Two qubits with XY exchange, and two modes with transverse coupling

With Pauli matrices X, Y, Z and untruncated oscillators a and b, in units of a's quantum,
H = 1.5(Z₁ + Z₂) − 0.5(X₁X₂ + Y₁Y₂) + a†a + b†b + 0.4(X₁ + X₂)(a + a†) + 0.5X₂(b + b†).
Bound the ground energy E from below, by sums of squares and by constraints on the ground state's moments.

Bounds are rounded outwards (lower ones down, upper ones up). Gaps and percentages come from the printed numbers, unless stated otherwise.

H is real and commutes with Z₁Z₂(−1)^(a†a + b†b). A Ritz state with up to 8 quanta gives E ≤ −3.20294790, which is S ≈ 0.203 below the uncoupled level at −3.000. Dropping the squares A†A with A = 0.4(X₁ + X₂) + a and A†A with A = 0.5X₂ + b leaves −0.57 + 1.5(Z₁ + Z₂) − 0.82X₁X₂ − 0.5Y₁Y₂, so E ≥ −3.5871, a gap of 1.9 S.

Any other squares A†A may be dropped too, if what remains acts on the qubits alone. Letting A combine a, a†, b, b† and qubit operators of the same symmetry gives −3.2163, closing 97% of that gap. Further terms in A, the best pair first, with the runners-up in brackets:
Z₂a and Z₂a†: −3.2088, 98% closed (in their place, the pair with Z₁Z₂a would reach about −3.2090 and that with Z₂b −3.2092).
Z₂b and Z₂b†: −3.2056, 99% closed (in their place, the pair with Z₁Z₂b would reach about −3.2057 and that with X₁X₂b −3.2061).
X₁X₂a and X₁X₂a†: −3.2044, 99.6% closed (in their place, the pair with iX₁Y₂a would reach about −3.2044 and that with Z₁a −3.2047).

Pruned and rounded, such a certificate is H = R + Σ Qᵢⱼvᵢ†vⱼ, with Q positive semidefinite and given by its lower triangle:
v = (X₂, iY₂, X₁Z₂, iY₁Z₂, a, b, b†, Z₂a, Z₂a†),
Q = [0.768; −0.75, 0.795; 0.251, −0.25, 0.823; −0.25, 0.266, −0.75, 0.706; 0, 0, 0, 0, 0.001; 0.337, −0.165, −0.022, −0.013, 0, 0.951; 0.163, −0.165, 0.022, −0.013, 0, 0, 0.049; −0.12, 0.286, 0.274, −0.129, 0, 0.049, 0.001, 0.919; −0.12, 0.114, 0.126, −0.129, 0, −0.001, −0.049, 0, 0.08].
Expanding reproduces H's terms with oscillators, for example:
X₁a: 0.274 + 0.126 = 0.4
X₂a: 0.286 + 0.114 = 0.4
X₂b: 0.337 + 0.163 = 0.5
a†a: 0.001 + 0.919 + 0.08 = 1
b†b: 0.951 + 0.049 = 1
iY₁a: 0.129 − 0.129 = 0
iY₂a: 0.12 − 0.12 = 0
iY₂b: 0.165 − 0.165 = 0
X₁Z₂b: −0.022 + 0.022 = 0
iY₁Z₂b: 0.013 − 0.013 = 0
What remains is R = −3.221, so E ≥ −3.221. This short version closes 95% of the first gap.

Allowing every A that is linear in the oscillators is the same as minimizing ⟨H⟩ over moments of degree 2 with all ⟨A†A⟩ ≥ 0, and gives −3.203015. An eigenstate also has ⟨[H, O]⟩ = 0, which that optimum violates. Of the most violated cases, these four gain most, with shares from unrounded bounds:
[H, X₁X₂b²] = −X₁b − 2X₁X₂b² + 3i(X₁Y₂b² + Y₁X₂b²) has the mean 0.014. Imposed alone, it closes 14% of what is left.
[H, X₁X₂b†a] = 0.5X₁a − 0.4(X₁b† + X₂b†) + 3i(X₁Y₂b†a + Y₁X₂b†a) has the mean −9.7e-4. Imposed alone, it closes 3.1% of what is left.
[H, iY₁b] = −0.5iY₁X₂ + 3X₁b − iY₁b + Z₁X₂b − 0.8(Z₁ab + Z₁a†b) has the mean 0.0019. Imposed alone, it closes 1.0% of what is left.
[H, X₁b] = −0.5X₁X₂ − X₁b + 3iY₁b + iZ₁Y₂b has the mean −0.0015. Imposed alone, it closes under 1% of what is left.
A ground state has ⟨O†[H, O]⟩ ≥ 0 as well, since O cannot lower its energy. The cases that limit the fourth moments are
O = a²: ⟨0.8(X₁a†²a + X₂a†²a) + 2a†²a²⟩ ≤ 0.
O = ab: ⟨0.5X₂a†b†a + 0.4(X₁a†b†b + X₂a†b†b) + 2a†b†ab⟩ ≤ 0.
O = b²: ⟨X₂b†²b + 2b†²b²⟩ ≤ 0.

In the table O runs over the products whose commutator fits the degree, and ⟨Oᵢ†[H, Oⱼ]⟩ is a positive matrix.
constraints | moments | lower bound | gap/S | time
degree 2: squares | 65 | −3.203015 | 3.3e-4 | 20 ms
and [H, O] | 65 | −3.202965 | 8.4e-5 | 20 ms
and O†[H, O] | 65 | −3.202964 | 7.9e-5 | 70 ms
degree 4: squares alone | 291 | −3.203015 | 3.3e-4 | 0.3 s
and O†[H, O] for O = a², ab, b² | 291 | −3.2029494 | 7.4e-6 | 0.2 s
and [H, O] | 291 | −3.20294844 | 2.7e-6 | 0.3 s
and O†[H, O] | 291 | −3.20294793 | 1.5e-7 | 1 s
Squares of degree 4 alone gain nothing, as their quartic terms cannot cancel. The solver's residuals are bounded with the ground state's ‖aᵏψ‖ ≤ 0.8ᵏ and ‖bᵏψ‖ ≤ 0.5ᵏ, which follow from taking those powers for O. Maximizing ⟨H⟩ under the last row's constraints gives E ≤ −3.2029479 with no trial state.

With ⟨H⟩ held below the Ritz bound, the sixth row encloses these moments of the equal mixture of ground states:
moment | first row's optimum (uncertified) | proved
⟨Z₁⟩ | −0.946 | [−0.9463, −0.9462]
⟨Z₂⟩ | −0.904 | [−0.9046, −0.9045]
⟨X₁X₂⟩ | 0.116 | [0.1157, 0.1158]
⟨Y₁Y₂⟩ | 0.008 | [0.0077, 0.0078]
⟨X₁a⟩ | −0.186 | [−0.1862, −0.1861]
⟨X₂a⟩ | −0.200 | [−0.1997, −0.1996]
⟨X₂b⟩ | −0.174 | [−0.1737, −0.1736]
⟨a²⟩ | 0.154 | [0.1543, 0.1544]
⟨a†a⟩ | 0.078 | [0.0778, 0.0780]